The ground-state spin of V₁₅ as a triangle between two hexagons

All 15 sites are V⁴⁺ (s = 1/2). H = Σ J Sᵢ·Sⱼ over 24 bonds (model values, cm⁻¹):
J = 400 on 1–2, 3–4, 5–6, 7–8, 9–10, 11–12
J = 100 on 1–3, 1–5, 1–6, 2–3, 3–5, 4–5, 7–9, 7–11, 7–12, 8–9, 9–11, 10–11
J = 50 on 2–13, 4–14, 6–15, 8–13, 10–14, 12–15
Without diagonalizing, which total spin from 1/2 to 15/2 has the least energy E(S)? M is the total Sᶻ.

Bounds are rounded outwards (lower ones down, upper ones up). Differences and the percentage come from the printed bounds.

Lieb–Mattis fails on the loop 1–2–3–1, with its 3 antiferromagnetic bonds. A best collinear state turns 2, 4, 6, 8, 10, 12 down and frustrates 1–3, 1–5, 3–5, 7–9, 7–11, 9–11, for an energy −975 + 2×150 = −675 and |M| = 3/2. Others tie with it at |M| = 1/2.

S(A) sums the spins on the sites A, and a ⊗ b → c gives the sizes of two spins and of their sum. In a coupled state Sᵢ acts as gᵢS(A) (projection theorem), with g = 1 at first. Joining A to B adds the energy K times the product S(A)·S(B), where K = Σ J gᵢgⱼ over the bonds between them:
  S₉ with S₁₀, 1/2 ⊗ 1/2 → 0: product (0 − 0.75 − 0.75)/2 = −0.75, K = 400, energy −300.
  S₇ with S₈, 1/2 ⊗ 1/2 → 0: product (0 − 0.75 − 0.75)/2 = −0.75, K = 400, energy −300.
  S₃ with S₄, 1/2 ⊗ 1/2 → 0: product (0 − 0.75 − 0.75)/2 = −0.75, K = 400, energy −300.
  S₁₃ with S₁₅, 1/2 ⊗ 1/2 → 0: product (0 − 0.75 − 0.75)/2 = −0.75, K = 0, energy 0.
  S₁ with S₂, 1/2 ⊗ 1/2 → 0: product (0 − 0.75 − 0.75)/2 = −0.75, K = 400, energy −300.
  S₁₁ with S₁₂, 1/2 ⊗ 1/2 → 0: product (0 − 0.75 − 0.75)/2 = −0.75, K = 400, energy −300.
  S₅ with S₆, 1/2 ⊗ 1/2 → 0: product (0 − 0.75 − 0.75)/2 = −0.75, K = 400, energy −300.
So min E ≤ −6×300 = −1800, with S = 1/2 carried by S₁₄. A matrix-product state certifies E(1/2) ≤ −1807.6. Any sector with a lower bound above that is out.

Split H − 325M into solvable pieces, whose minima add up to a lower bound. M′ is a piece's own M:
  250 S₁·S₂ − 250M′ is least at 1/2 ⊗ 1/2 → 0: 250×(−0.75) − 250×0 = −187.5; likewise S₃·S₄, S₅·S₆, S₇·S₈, S₉·S₁₀ and S₁₁·S₁₂
  50 S₂·S(1,13) − 75M′ is least at 1/2 ⊗ 1 → 1/2: 50×(−1) − 75×(1/2) = −87.5; likewise S₄·S(3,14), S₆·S(5,15), S₈·S(7,13), S₁₀·S(9,14) and S₁₂·S(11,15)
  50 S(1,2,3)² is least at spin 1/2: 50×0.75 = 37.5; likewise S(1,5,6)², S(3,4,5)², S(7,8,9)², S(7,11,12)² and S(9,10,11)²
Bonds in several pieces get their full J: 250 + 100 + 50 = 400 on 1–2 (and bonds equivalent by symmetry). The pieces' fields total 250 + 75 = 325 on 1…12; 2×75 = 150 on 13, 14, 15. The field missing on single spins costs at most 3×175×(1/2) = 262.5. Subtract the squares' s(s+1) terms, 675. The sum is −6×187.5 − 6×87.5 + 6×37.5 − 262.5 − 675 = −2362.5, so at M = S, E(S) ≥ −2362.5 + 325S. That reaches −1807.6 at S ≈ 1.71, and excludes S ≥ 5/2.

A moment bound minimizes ⟨H⟩ requiring only ⟨O†O⟩ ≥ 0 for spin polynomials O of a given degree (at degree 3, scalars and vectors on connected sites), and that S² acts as S(S+1) in the moments used. Optimality adds two facts about a sector's lowest state: ⟨[H, Sᵢ·Sⱼ×Sₖ]⟩ = 0, and ⟨[O, [H, O]]⟩ ≥ 0 for O = Σ c Sᵢ·Sⱼ. Certified bounds on E(S) (costs are for S = 1/2):
S | multiplets | degree 1 (19 moments, <0.1 s) ≥ | degree 2 (712, 8 s) ≥ | + optimality (712, 14 s) ≥ | + degree 3 (1902, 26 s) ≥ | trial ≤
1/2 | 1430 | −2081.2 | −1807.7 | −1807.7 | −1807.7 | −1807.6
3/2 | 2002 | −2067.1 | −1807.6 | −1807.6 | −1807.6 | −1807.5
The spins not listed are already excluded.

Degree 1 removes none; degree 2 removes none; optimality removes none; degree 3 removes none. E(1/2) is enclosed to 0.1 cm⁻¹ (0.0055% of 1807.6). The bounds don't decide between S = 1/2 and 3/2. The trial energy for S = 3/2 is level with that for 1/2 to within rounding, and E(3/2) is enclosed to 0.1.

Uncertified, symmetrized ⟨Sᵢ·Sⱼ⟩ at S = 1/2 in the last relaxation (trial state in brackets), for one bond of each symmetry class: −0.75 (−0.75) on 1–2, −0.002 (−0.002) on 1–3, 0.001 (0.001) on 1–6, −0.05 (−0.05) on 2–13.